7 repelling beads joined by 8 springs

Classical beads a to g move in three dimensions. Each of the springs ab, ae, bc, bd, cd, cf, de, fg has the energy r²/2, and each of the 21 pairs of beads adds 1/r, r being their distance. Springs can cross. Enclose the lowest energy E₀.

Bounds are rounded outwards (lower ones down, upper ones up), the best c down, and energies in other dimensions up. Gaps come from the printed bounds.

For any w > 0, 1/r ≥ m(w) − wr²/2 with m = (3/2)w^(1/3), and equality at w = 1/r³. Giving each pair a weight w leaves Σ m(w) plus a quadratic form in the positions, with the matrix Ω = L − L(w), where L is the springs' graph Laplacian and L(w) that of the weights. So Ω ⪰ 0 proves E₀ ≥ Σ m(w).

Equal weights. The degrees are 2, 3, 3, 3, 2, 2, 1, and det(λ − L) = λ(λ² − 3λ + 1)(λ² − 6λ + 7)(λ² − 7λ + 11). Its lowest nonzero root, 0.38197, must cover the eigenvalue 7w of L(w), so w = 0.05456 (rounded down) and E₀ ≥ 11.94.

Paths. There are 8, 7, 4, 2 pairs at graph distances D = 1, 2, 3, 4. Try w = c/D³. By Cauchy–Schwarz a pair's r² is at most D times the sum of r² along a shortest path, so it loads each spring there by c/D², shared equally among such paths. The loads, divided by c, are
cf: 1 + 3/4 + 4/9 + 2/16 = 2.3194
bc cd: 1 + 2/4 + 2/9 + 1/16 = 1.7847
ab de: 1 + 2/4 + 1/9 + 1/16 = 1.6736
fg: 1 + 1/4 + 2/9 + 2/16 = 1.5972
ae bd: 1 + 1/4 = 1.25
Loads up to 1 keep Ω ⪰ 0, so c ≈ 0.4311. The unrounded c gives m ≈ 1.1332, 0.5666, 0.3777, 0.2833 and E₀ ≥ 15.10. Testing Ω directly allows c = 0.5268, for 16.15.

Free weights. E is convex in the Gram matrix of the beads, so its minimum in 6 dimensions is easy to find, and its unrounded distances give the best w, here rounded down.
pairs | D | r | w | m
ab de | 1 | 1.229 | 0.538 | 1.219978
ae | 1 | 1.104 | 0.742 | 1.357977
bc cd | 1 | 1.225 | 0.544 | 1.224497
bd | 1 | 1.025 | 0.927 | 1.462574
cf | 1 | 1.368 | 0.39 | 1.095922
fg | 1 | 1.148 | 0.661 | 1.306647
ac ce | 2 | 2.405 | 0.0719 | 0.623736
ad be | 2 | 1.626 | 0.232 | 0.921695
bf df | 2 | 2.533 | 0.0615 | 0.592084
cg | 2 | 2.516 | 0.0627 | 0.595910
af ef | 3 | 3.750 | 0.0189 | 0.399557
bg dg | 3 | 3.664 | 0.0203 | 0.409188
ag eg | 4 | 4.888 | 0.00856 | 0.306843
Ω has the diagonal 0.389, 0.677, 1.316, 0.677, 0.389, 0.788, 0.219, and exact elimination finds only the positive pivots 0.389, 0.128, 0.230, 0.184, 0.006, 0.008. So E₀ ≥ 17.2141. Weights of 14 digits (<0.01 s) give 17.221167, and with the best of 150 descents in 3D,
17.221167 ≤ E₀ ≤ 17.221168.

Relative to the upper bound, the gap is 31% with equal weights, 12% with paths, 6.2% with the best c and under 0.0001% with free weights. The relaxed optimum spans 2 dimensions (numerically), with Σx² = 20.3, 1.14 along its principal axes. In a ground state the form ½ Σ Ω_ij x_i·x_j of the 14-digit weights can't exceed their gap, 1×10⁻⁶. Past its lowest 3, the eigenvalues of that Ω exceed 0.24, so the squared distances from a plane sum to at most 9×10⁻⁶. In 1D the best found is 22.118.